The saturation field of the ionic Hubbard model on a chain with pentagons and five sites per cell

Spin-½ electrons move on an infinite one-dimensional lattice with sites A, B, C, D and E in each cell. Each cell's bonds, with the far end's cell offset in brackets, are of four types:
  α: A–B, B–E
  β: B–D, C–B(1)
  γ: C–D
  δ: D–C(1)
Coordination numbers are 1 for A and E, 4 for B, and 3 for C and D.

  H = −Σ_bonds t T_ij + Σ_sites [U d_i + ε n_i],

with T_ij = Σ_σ (c†_iσ c_jσ + h.c.), n_i = n_i↑ + n_i↓ and d_i = n_i↑ n_i↓. Here t = 1 and U = 10; ε = −1 on A and E; ε = 1 on B, C and D. There is n = 1 electron per site. A field adds −ω times the total Sᶻ. What is the least ω = ω_c at which the state with all spins up is a ground state?

Bounds are rounded outwards (lower ones down, upper ones up), and Lanczos's values of Δ up; a tiny safety margin can shift even round values. Percentages come from the printed bounds.

A lower bound on ω_c. The polarized state cannot hop, and is an eigenstate of H with energy 0.2 per site. If one flipped spin changes H by Δ, a dilute gas of them wins for ω < −Δ. Apply −S⁻_A + 4 S⁻_B + 2 S⁻_C − 2 S⁻_D − S⁻_E, summed over the cells R with phase exp(ikR) at k = π. Lanczos's recursion from this state has the diagonal elements 0, 10, 20020/2007, ≈9.6681, ≈6.5288 and squared couplings 138/13, 2676/299, ≈8.1492, ≈8.5667. Numbers marked ≈ are rounded from exact fractions, which the later steps use. Two vectors give Δ = 5 − √(25 + 138/13) ≤ −0.9678, and further ones −1.0381, −1.0436 and −1.0443.
A larger basis has every configuration, up to translation, that H reaches in a few steps from a flip within one site. With 151 of them, the lowest Δ is about −0.989 at k = 0, −1.062 at π/6, −1.111 at π/3, −1.124 at π/2, −1.104 at 2π/3, −1.067 at 5π/6 and −1.047 at π. At k = π/2 the proved bounds are:
steps | configurations | ω_c is at least
1 | 17 | 1.0512
2 | 41 | 1.1201
3 | 71 | 1.1234
4 | 107 | 1.1236
Going on to 379 configurations adds nothing at this precision.
The flip can also fall apart. A hole at k = 5π/12 changes H by at most −3.3726, and a distant down electron at k = 0 by at most 7.7640, which together prove nothing.

An upper bound. Spread the terms of one cell of H − ωSᶻ − μ Σ n_i over equivalent places in a cluster operator h, or in several (I, II, …). The whole is then a positive sum of symmetric copies of these, so if all spins up is lowest in each, it is an exact ground state. The table has the least ω for which this was proved, with each type of term's total shared equally and with the shares optimized. In equal sharing, each of several clusters counts once for every symmetric copy that it has per cell. The equivalent sites are A ~ E and C ~ D. Sites are named by position, so B1 is site B of cell 1.
row | sites | bonds | equal weights | optimized | excess over 1.1236 | seconds
(a) | C0 D0; A0 B0; B0 D0; D0 C1 | 1γ; 1α; 1β; 1δ | 3.545 | 2.546 | 127% | 0.2
(b) | B0 C0 D0; A0 B0 E0; C0 D0 C1 | 1β 1γ; 2α; 1γ 1δ | 4.387 | 2.018 | 80% | 0.3
(c) | A0 B0 D0; C0 D0 C1 | 1α 1β; 1γ 1δ | 3.091 | 2.140 | 90% | 0.2
(d) | A0 B0 C0 D0; C0 D0 B1 C1 | 1α 1β 1γ; 1β 1γ 1δ | 3.751 | 1.890 | 68% | 0.4
(e) | B0 C0 D0 C1; A0 B0 D0 E0 | 1β 1γ 1δ; 2α 1β | 2.777 | 1.603 | 43% | 0.2
(f) | C0 D0 A1 B1 C1 | 1α 1β 1γ 1δ | 2.528 | 1.867 | 66% | 0.3
(g) | A0 B0 C0 D0 C1 | 1α 1β 1γ 1δ | 2.790 | 1.565 | 39% | 0.2
(h) | C0 D0 A1 B1 C1 D1 | 1α 2β 2γ 1δ | 1.640 | 1.513 | 35% | 0.4
(i) | A0 B0 C0 D0 E0 C1 | 2α 1β 1γ 1δ | 2.762 | 1.514 | 35% | 0.6
(j) | C0 D0 A1 B1 C1 D1 E1 | 2α 2β 2γ 1δ | 1.640 | 1.460 | 30% | 2
(k) | C0 A1 B1 C1 D1 E1 C2 | 2α 2β 1γ 1δ | 2.494 | 1.349 | 20% | 2

Row (a), with sites numbered from 1 as listed, has bonds γ 12 in I, α 12 in II, β 12 in III and δ 12 in IV. At ω = 2.55 and μ = 4, take
  h on I = −T_12 + 7.732(d_1 + d_2)/2 − 3.732(n_1 + n_2)/2 − 1.7(Sᶻ_1 + Sᶻ_2)/2.
  h on II = −2 T_12 + 20 d_1 − 0.071 d_2 − 10 n_1 + 0.035 n_2 − 5.1 Sᶻ_1 − 0.711 Sᶻ_2.
  h on III = −2 T_12 + 10.071 d_1 + 4.536 d_2 − 3.035 n_1 − 0.268 n_2 − 1.839 Sᶻ_1 − 1.7 Sᶻ_2.
  h on IV = −T_12 + 7.732(d_1 + d_2)/2 − 2(n_1 + n_2)/2 − 1.7(Sᶻ_1 + Sᶻ_2)/2.
All spins up has −4.582, −12.8705, −5.0725 and −2.85. With Sᶻ lower by ½, 1, 3/2, … the lowest levels exceed that by about 1.29, 0.002, 2.14, 1.70 on I; 0.0008, 0.003, 4.94, 5.81 on II; 0.08, 0.003, 1.89, 3.54 on III; 0.43, 0.002, 1.28, 1.70 on IV. So ω_c ≤ 2.55. The table's 2.546 has a separate certificate, not shown, with less rounded coefficients.

Row (c) has bonds α 12, β 23 in I and γ 12, δ 23 in II. At ω = 2.14 and μ = 3.811, take
  h on I = −2 T_12 − 2 T_23 + 20 d_1 + 10 d_2 + 5.808 d_3 − 9.622 n_1 − 2.811 n_2 − 0.651 n_3 − 4.28 Sᶻ_1 − 2.14 Sᶻ_2 − 1.761 Sᶻ_3.
  h on II = −T_12 − T_23 + 1.452 d_1 + 11.288 d_2 + 1.452 d_3 − 0.049 n_1 − 4.873 n_2 − 0.049 n_3 − 0.63 Sᶻ_1 − 1.259 Sᶻ_2 − 0.63 Sᶻ_3.
All spins up has −17.1745 and −6.2305. The levels exceed that by about 0.30, 0.0006, 1.90, 3.21, 6.58, 8.18 on I; 0.0005, 0.0001, 0.11, 0.50, 1.85, 2.52 on II. So ω_c ≤ 2.14.

Row (g) has bonds α 12, β 24, γ 34, δ 45. At ω = 1.57 and μ = 5.227, take
  h = −2 T_12 − 2 T_24 − T_34 − T_45 + 20 d_1 + 10 d_2 + 0.88 d_3 + 18.24 d_4 + 0.88 d_5 − 12.454 n_1 − 4.227 n_2 + 0.01 n_3 − 8.474 n_4 + 0.01 n_5 − 3.14 Sᶻ_1 − 1.57 Sᶻ_2 − 0.484 Sᶻ_3 − 2.172 Sᶻ_4 − 0.484 Sᶻ_5.
All spins up has −29.06. The levels exceed that by about 0.002, 0.005, 0.11, 0.38, 0.55, 0.82, 3.42, 3.93, 7.31, 7.85. So ω_c ≤ 1.57. The table's 1.565 has a separate certificate.

Row (h) has bonds α 34, β 14 46, γ 12 56, δ 25. At ω = 1.52 and μ = 4.475, take
  h = −2 T_34 − 2(T_14 + T_46)/2 − (T_12 + T_56)/2 − T_25 + 20 d_3 + 10 d_4 + 9.137(d_1 + d_6)/2 + 10.863(d_2 + d_5)/2 − 10.95 n_3 − 3.475 n_4 − 2.69(n_1 + n_6)/2 − 4.26(n_2 + n_5)/2 − 3.04 Sᶻ_3 − 1.52 Sᶻ_4 − 1.469(Sᶻ_1 + Sᶻ_6)/2 − 1.571(Sᶻ_2 + Sᶻ_5)/2.
All spins up has −25.175. The levels exceed that by about 0.94, 0.004, 0.72, 0.08, 1.28, 0.77, 2.30, 2.28, 4.10, 3.85, 7.61, 7.60. So ω_c ≤ 1.52. The table's 1.513 has a separate certificate.

Row (k) is best, and equal weights reach only 1.64. Result: 1.1236 ≤ ω_c ≤ 1.349. So no larger complex can lie more than 0.2254 per flip below the best of the trial states. The upper bound comes from row (k), by a separate certificate that is not shown.